Band bottom of a tetragonal array of antidots with space group P4̄2₁c

A particle in the infinite continuum has H = −∇²/(4π²) + V. The cell is spanned by perpendicular vectors of lengths 1, 1 and 1.5. With centres in fractional coordinates, V = 0.6 in balls of radius 0.21 centred at (1/8, 0.3, 0.7), (0.2, 3/8, 0.2), (0.3, 7/8, 0.3), (3/8, 0.8, 0.8), (5/8, 0.2, 0.8), (0.7, 1/8, 0.3), (0.8, 5/8, 0.2) and (7/8, 0.7, 0.7); and V = 0 elsewhere. Bound its least energy E₀.

Bounds are rounded outwards (lower ones down, upper ones up), and each term in a sum's upper bound is rounded up. Percentage widths come from the printed numbers.

The balls fill f = 8×(4π/3)×0.21³/1.5 ≈ 0.206893 of the cell. So ⟨V⟩ ≈ 0.124136, its variance is σ² ≈ 0.05907, and 0 ≤ E₀ ≤ 0.1242. Wave vectors are listed in the reciprocal basis, so exp(2πi G·r) is periodic for integers G = (h, j, l), and |G|² = h² + j² + (4/9)l². The ground state is periodic, and every wave but the constant has kinetic energy t = |G|² ≥ 4/9. Temple's bound is ⟨V⟩ − σ²/(4/9 − ⟨V⟩) ≥ −0.061, no better than min V. Capping all those t at 4/9 lowers H to 4/9 + V minus 4/9 times the projector on the constant. So E is a lower bound if 4/9 + V − E is positive, with harmonic mean at least 4/9. At E = 0.0558 that mean is 1/(0.206893/(4/9 + 0.5442) + 0.793107/(4/9 − 0.0558)) ≈ 0.44445.

The Fourier coefficients are V(G) = V f F S, where F = 3(sin x − x cos x)/x³ at x = 2π|G| × radius, and S is the mean of exp(−2πi G·r) over the centres. Let w sum |V(G)|² over a set of equivalent G, so that by Parseval the w total σ². Among the first shells, it vanishes for (0, 0, 1), (1, 0, 0) and (1, 1, 1). Off the constant, H ≥ t, so by the Schur complement any E below 4/9 with Σ w/(t − E) ≤ ⟨V⟩ − E is a lower bound. Try E = 0.1042, with F and w calculated from unrounded values:

G | count | t | x | F | S | w | w/(t − 0.1042) ≤
(1, 0, 1) | 8 | 13/9 | 1.59 | 0.770 | −0.062 | 0.000277 | 0.00021
(0, 0, 2) | 2 | 16/9 | 1.76 | 0.723 | −0.809 | 0.01054 | 0.00630
(1, 1, 0) | 4 | 2 | 1.87 | 0.692 | −0.219 | 0.00141 | 0.00075
(1, 0, 2) | 8 | 25/9 | 2.20 | 0.593 | −0.299i | 0.003864 | 0.00145
(1, 1, 2) | 8 | 34/9 | 2.56 | 0.479 | 0.177 + 0.395i | 0.005310 | 0.00145

The remaining 0.03767, or 64% of σ², has t ≥ 4 and adds at most 0.00967. The total, 0.01983, is under ⟨V⟩ − E ≥ 0.01993, so E₀ ≥ 0.1042, which beats 0.0558.

Now keep all waves below t = Λ, and write [g] for a function's matrix in them. Schur's bound subtracts ([V²] − [V]²)/(Λ − E) from [V]. Capping the kinetic energy at Λ replaces [V] by [1/(Λ + V − E)]⁻¹ − Λ + E, since a positive g is at least [1/g]⁻¹. Either way, E is a lower bound if t plus that matrix has no eigenvalue below E.

waves | Λ | Ritz (upper) | Schur | capped | width/(⟨V⟩ − E₀) | time
1 | 4/9 | 0.125 | −0.007 | 0.055 | 539% | 3 ms
17 | 2 | 0.119 | 0.094 | 0.098 | 162% | 5 ms
45 | 4 | 0.1149 | 0.1063 | 0.1070 | 61% | 9 ms
145 | 76/9 | 0.1115 | 0.1097 | 0.1097 | 14% | 72 ms
375 | 16 | 0.11142 | 0.11053 | 0.11055 | 6.7% | 0.7 s
1009 | 265/9 | 0.11114 | 0.11085 | 0.11085 | 2.2% | 12 s

So 0.11085 ≤ E₀ ≤ 0.11114. The table's percentages take ⟨V⟩ − E₀ as 0.012996. From 145 waves on, the width falls about as Λ^−1.5. The Ritz state has kinetic energy 0.012, and 17% of its weight in the balls, which fill 21%.

Second-order perturbation theory has Σw/t ≈ 0.00019 + 0.00593 + 0.00071 + 0.00139 + 0.00141, plus at most 0.00942. Its energy, in [0.1050, 0.1146], isn't placed on either side of E₀ by these bounds.

At other strengths:

V scaled by | ⟨V⟩ | capped, one wave | E₀ from 375 waves
−1 | −0.1241 | −0.3253 | [−0.1402, −0.1390]
0.25 | 0.0310 | 0.0241 | [0.03013, 0.03019]
1 | 0.1241 | 0.0558 | [0.11055, 0.11142]
4 | 0.4965 | 0.0798 | [0.3257, 0.3353]